Josephson array at offset charge 1/3 on the zigzag chain: moment bootstrap

On the infinite zigzag chain (short bonds join i to i + 1, and long bonds i to i + 2), each site has a phase θ and an integer charge n = −i∂/∂θ. A site has 2 short bonds and 2 long bonds. With ν = n − 1/3 and θ_ij = θ_i − θ_j,
H = ½ Σ ν_i² − (2/3) Σ_short cos θ_ij − (1/6) Σ_long cos θ_ij.
Bound the ground-state energy per site, e.

Bounds and proved ranges are rounded outwards (lower ends down, upper ends up). Gaps come from the rounded bounds.

A first lower bound is an uncertainty relation. Let C + iS = (2/3) Σ_short exp i(θ − θ_j) + (1/6) Σ_long exp i(θ − θ_j) around a site, so that C² + S² ≤ 25/9. For A = ν − i(1/2)S, A†A ≥ 0 reads ν² ≥ ½C − ¼S². A site's energy is at least ½ν² − ½C ≥ (1/8)C² − ¼C − 25/72, so e ≥ −17/36. Using instead ν² ≥ 1/9 and C ≤ 5/3 gives −7/9.

Trial states give the upper bounds −0.2424 from a mean-field product with ⟨n⟩ = 0.35 and |⟨exp iθ⟩| = 0.75; −0.2657 from a product of clusters of 4 sites; −0.2756, −0.2825, −0.2831 and −0.2831 from matrix-product states of bond dimension 2, 4, 8 and 12.

The bootstrap works with the moments of a large periodic lattice's ground state, which stays a ground state when averaged over the space group, complex conjugation and the global phase. Let 1 be a neighbour of site 0 across a short bond and 2 be a neighbour across a long bond, with a prime for another such neighbour, and average over the choices. Products are Weyl-ordered. Then
e = ½⟨ν²⟩ − (2/3)⟨cos(θ₀ − θ₁)⟩ − (1/6)⟨cos(θ₀ − θ₂)⟩.
Minimizing this under constraints that the ground state obeys gives a lower bound. For any operators O, the matrix ⟨O†O′⟩ is positive (positivity), and ⟨[H, O]⟩ = 0 (stationarity). As no O can lower the energy, the matrix G(O, O′) = ½⟨O†[H, O′] + O′†[H, O]⟩ is positive too (stability). For example,
⟨[H, ν₀ exp i(θ₀ − θ₁)]⟩ = −1/3 − (1/3)⟨cos(θ₁ − θ₁′)⟩ − (1/6)⟨cos(θ₁ − θ₂)⟩ − ⟨ν₀ν₁ cos(θ₀ − θ₁)⟩ + ⟨ν₀² cos(θ₀ − θ₁)⟩ + (1/3)⟨cos(2θ₀ − 2θ₁)⟩ + (1/3)⟨cos(2θ₀ − θ₁ − θ₁′)⟩ + (1/6)⟨cos(2θ₀ − θ₁ − θ₂)⟩ = 0
⟨[H, ν₀ exp i(θ₀ − θ₂)]⟩ = −1/12 − (2/3)⟨cos(θ₁ − θ₂)⟩ − (1/12)⟨cos(θ₂ − θ₂′)⟩ − ⟨ν₀ν₂ cos(θ₀ − θ₂)⟩ + ⟨ν₀² cos(θ₀ − θ₂)⟩ + (1/12)⟨cos(2θ₀ − 2θ₂)⟩ + (2/3)⟨cos(2θ₀ − θ₁ − θ₂)⟩ + (1/12)⟨cos(2θ₀ − θ₂ − θ₂′)⟩ = 0
G(exp(iθ), exp(iθ)) = 1/2 + ⟨ν⟩
G(exp(−iθ), exp(−iθ)) = 1/2 − ⟨ν⟩
G(exp i(θ₀ − θ₁), exp i(θ₀ − θ₁)) = 1

The first rung is positivity for the operators 1, ν₀, and ν_j and exp ±iθ_0j for the 4 neighbours j of site 0. Later rungs add stationarity and stability, which grow with the moments in use, and these groups of operators (not counting any that the first rung has):
phases (29 operators): exp iθ within seven steps
far (42 operators): ν and exp iθ_ij on bonds with an end within two steps
two-step (20 operators): exp iθ_ik for two-step paths ijk that contain site 0
doubles (44 operators): exp 2iθ_ij on bonds at site 0, and exp ±i(θ_ji + θ_jk) for paths ijk that contain site 0
kicks (52 operators): exp iθ_i times 1, ν_i, ν_j or exp iθ_ij, and adjoints, on the same bonds
currents (16 operators): ν_i exp ±iθ_ij there
integers: ⟨O†N(N − 1)O′⟩ is positive for phase factors O, as N = n₀ or n₀ + n_j is a whole number
Each dual certificate is checked in interval arithmetic. Its residual is controlled by a priori bounds from ⟨ν²⟩ ≤ 1.8, which holds because e is at most the energy of n = 0.

Each row keeps the earlier constraints. Where there was a choice, the first column shows the gap that each candidate would leave, and the best was taken. Gaps to −0.2831 are relative to the best trial state's gain over the state n = 0, which is 1/18 + 0.2831 ≈ 0.3387.
gap if added | added | moments | largest matrix | e ≥ | gap | seconds (other candidates excluded)
– | first rung | 23 | 14 | −0.3881 | 31% | 0.02
phases 31%, far 27%, two-step 27%, doubles 16%, kicks 16%, currents 16%, integers 31%, stationarity 31%, stability 31% | kicks | 85 | 26 | −0.3378 | 16% | 0.05
phases 16%, far 13%, two-step 15%, doubles 16%, currents 16%, integers 16%, stationarity 16%, stability 16% | far | 158 | 56 | −0.3286 | 13% | 0.1
phases 13%, two-step 13%, doubles 13%, currents 13%, integers 13%, stationarity 13%, stability 13% | doubles | 450 | 100 | −0.3256 | 13% | 0.4
phases 13%, two-step 12%, currents 8.7%, integers 13%, stationarity 12%, stability 13% | currents | 624 | 116 | −0.3125 | 8.7% | 0.9
phases 8.7%, two-step 8.5%, integers 8.5%, stationarity 8.5%, stability 8.7% | integers | 742 | 116 | −0.3118 | 8.5% | 1
phases 8.5%, two-step 8.4%, stationarity 8.3%, stability 8.5% | stationarity | 742 | 116 | −0.3111 | 8.3% | 1
phases 8.3%, two-step 8.1%, stability 8.3% | two-step | 974 | 130 | −0.3107 | 8.1% | 2
phases 8.1%, stability 8.1% | phases | 1079 | 130 | −0.3107 | 8.1% | 2
– | stability | 1442 | 130 | −0.3107 | 8.1% | 3
The last rung has 98 stationarity equations. Its gap is 12% without currents, 10% without far, 9.3% without doubles, 8.4% without integers, 8.4% without stationarity, 8.3% without two-step and still 8.1% without any one of kicks, phases or stability.

Some optimal moments of the first and last rungs follow. They are uncertified, and quantities at an optimum use their unrounded values. Extremizing a moment on the last rung, with the energy held below the best trial state's, proves a range for it. A dash marks a first-rung moment that isn't in e.
moment | first rung | last rung | proved range
⟨ν⟩ | – | −0.01 | −0.16 to 0.17
⟨ν²⟩ | 0.32 | 0.44 | 0.38 to 0.56
⟨cos(θ₀ − θ₁)⟩ | 0.67 | 0.65 | 0.58 to 0.69
⟨cos(θ₀ − θ₂)⟩ | 0.63 | 0.59 | 0.47 to 0.65
⟨ν₀ν₁⟩ | – | −0.13 | −0.22 to −0.06
⟨cos(2θ₀ − 2θ₁)⟩ | – | 0.182 | 0.133 to 0.215
The mean charge ⟨n⟩ = ⟨ν⟩ + 1/3 is strictly between 0 and 1, which excludes a Mott insulator of integer filling. In all, −0.3107 ≤ e ≤ −0.2831. Fitted to the last rung's moments, the operator A ≈ ν₀ + 0.012 − 0.47i Σ_short sin θ_0j − 0.27i Σ_long sin θ_0j + 0.06i Σ_short sin 2θ_0j + 0.048i Σ_long sin 2θ_0j has ⟨A†A⟩ = 0.012 before rounding, against 0.44 for its first term alone, so its square is a nearly tight constraint.

With kicks, far, doubles, currents and integers added, at other Josephson couplings:
factor | e ≥ | trial state's e | ⟨ν⟩
1/4 | 0.0251 | 0.0349 | −0.33 to 0.03
1/2 | −0.070 | −0.052 | −0.26 to 0.17
2 | −0.892 | −0.876 | −0.18 to 0.18
4 | −2.207 | −2.163 | −0.30 to 0.30